The quantum defect of the 1s nd series around a charge 3 with an inner particle of mass 4 and charge −2

In atomic units and in the continuum, with a fixed centre, H = p₁²/8 + p₂²/2 − 6/r₁ − 3/r₂ + 2/r₁₂. Write its levels with L = 2 and even parity as −72 + εₙ, for n = 3, 4, …, and bound εₙ.

Final and intermediate bounds are rounded outwards (lower ones down, upper ones up), with their coefficients rounded in the safe direction. Gaps come from the printed bounds.

1. Projection. Let P put particle 1 in e^(−24r), at −72. States orthogonal to P lie above −18 − 9/2 = −45/2 even without repulsion. As ⟨r₁²⟩ = 1/192 ≤ 0.0722², Pr₁₂P ≤ √(r² + 0.0722²)P, with r = r₂. By Cauchy–Schwarz 1/r₁₂ ≥ P(Pr₁₂P)⁻¹P, so the εₙ lie above the d levels of V = −3/r + 2/√(r² + 0.0722²).

2. Tangents. With y = r/0.0722, the repulsion is 0.1444f(y)/r², where f = y²/√(1 + y²). Its slope y(y² + 2)/(1 + y²)^(3/2) rises until y = √2 and then stays above 1, so f lies above its tangents of slope at most 1, whose coefficients are rounded down here. Each gives a Coulomb potential with a 1/r² term, which is solved by lowering ℓ and n by some δ. The rows include the best of six tangents tried.
At y = 8/15, the line 0.836y − 0.196 gives V ≥ −1.328/r − 0.0284/r², δ = 2.5 − √(2.5² − 0.0568) ≤ 0.0114 and ε₃ ≥ −1.328²/(2·2.9886²) ≥ −0.098726.
At y = 3/4, the line 0.984y − 0.288 gives V ≥ −1.032/r − 0.0416/r², δ = 2.5 − √(2.5² − 0.0832) ≤ 0.0167 and ε₃ ≥ −1.032²/(2·2.9833²) ≥ −0.059833.
At y² = (√5 − 1)/2, the line y − 0.301 gives V ≥ −1/r − 0.0435/r², δ = 2.5 − √(2.5² − 0.087) ≤ 0.0175 and ε₃ ≥ −1²/(2·2.9825²) ≥ −0.056210.

3. Trial states. The cloud of e^(−24r) has the potential 1/r − (24 + 1/r)e^(−48r) < 1/r. So outer orbitals of charge 1 give εₙ ≤ −1/(2n²), by min–max. In particular ε₃ ≤ −1/18 ≤ −0.055555.

Result: −0.056210 ≤ ε₃ ≤ −0.055555. Relative to the fully screened binding energy, 1/18, the gaps are 77.7% (slope 0.836), 7.7% (slope 0.984) and 1.2% (slope 1). Higher up, with the best of these lines each time:
−0.03153 ≤ −1²/(2·3.9825²) ≤ ε₄ ≤ −1/32 = −0.03125
−0.02015 ≤ −1²/(2·4.9825²) ≤ ε₅ ≤ −1/50 = −0.02
−0.010256 ≤ −1²/(2·6.9825²) ≤ ε₇ ≤ −1/98 ≤ −0.010204
−0.0012522 ≤ −1²/(2·19.9825²) ≤ ε₂₀ ≤ −1/800 = −0.00125
Every member's quantum defect lies between 0 and 0.0175.

Second case. With a fixed centre, H = p₁²/8 + p₂²/2 − 8/r₁ − 4/r₂ + 2/r₁₂. Write its levels with L = 2 and even parity as −128 + εₙ, for n = 3, 4, …, and bound εₙ.

1. Projection. Let P put particle 1 in e^(−32r), at −128. States orthogonal to P lie above −32 − 8 = −40 even without repulsion. As ⟨r₁²⟩ = 3/1024 ≤ 0.0542², Pr₁₂P ≤ √(r² + 0.0542²)P, with r = r₂. By Cauchy–Schwarz 1/r₁₂ ≥ P(Pr₁₂P)⁻¹P, so the εₙ lie above the d levels of V = −4/r + 2/√(r² + 0.0542²).

2. Tangents. With y = r/0.0542, the repulsion is 0.1084f(y)/r², where f = y²/√(1 + y²).
At y = 8/15, the line 0.836y − 0.196 gives V ≥ −2.328/r − 0.0213/r², δ = 2.5 − √(2.5² − 0.0426) ≤ 0.00854 and ε₃ ≥ −2.328²/(2·2.99146²) ≥ −0.30281.
At y = 3/4, the line 0.984y − 0.288 gives V ≥ −2.032/r − 0.0313/r², δ = 2.5 − √(2.5² − 0.0626) ≤ 0.0126 and ε₃ ≥ −2.032²/(2·2.9874²) ≥ −0.23133.
At y² = (√5 − 1)/2, the line y − 0.301 gives V ≥ −2/r − 0.0327/r², δ = 2.5 − √(2.5² − 0.0654) ≤ 0.0132 and ε₃ ≥ −2²/(2·2.9868²) ≥ −0.22420.

3. Trial states. The cloud of e^(−32r) has the potential 1/r − (32 + 1/r)e^(−64r) < 1/r. So outer orbitals of charge 2 give εₙ ≤ −2/n², by min–max. In particular ε₃ ≤ −2/9 ≤ −0.22222.

Result: −0.22420 ≤ ε₃ ≤ −0.22222. Relative to the fully screened binding energy, 2/9, the gaps are 36.3% (slope 0.836), 4.1% (slope 0.984) and 0.89% (slope 1). Higher up, with the best of these lines each time:
−0.12583 ≤ −2²/(2·3.9868²) ≤ ε₄ ≤ −1/8 = −0.125
−0.08043 ≤ −2²/(2·4.9868²) ≤ ε₅ ≤ −2/25 = −0.08
−0.04098 ≤ −2²/(2·6.9868²) ≤ ε₇ ≤ −2/49 ≤ −0.04081
−0.0050067 ≤ −2²/(2·19.9868²) ≤ ε₂₀ ≤ −1/200 = −0.005
Every member's quantum defect lies between 0 and 0.0132.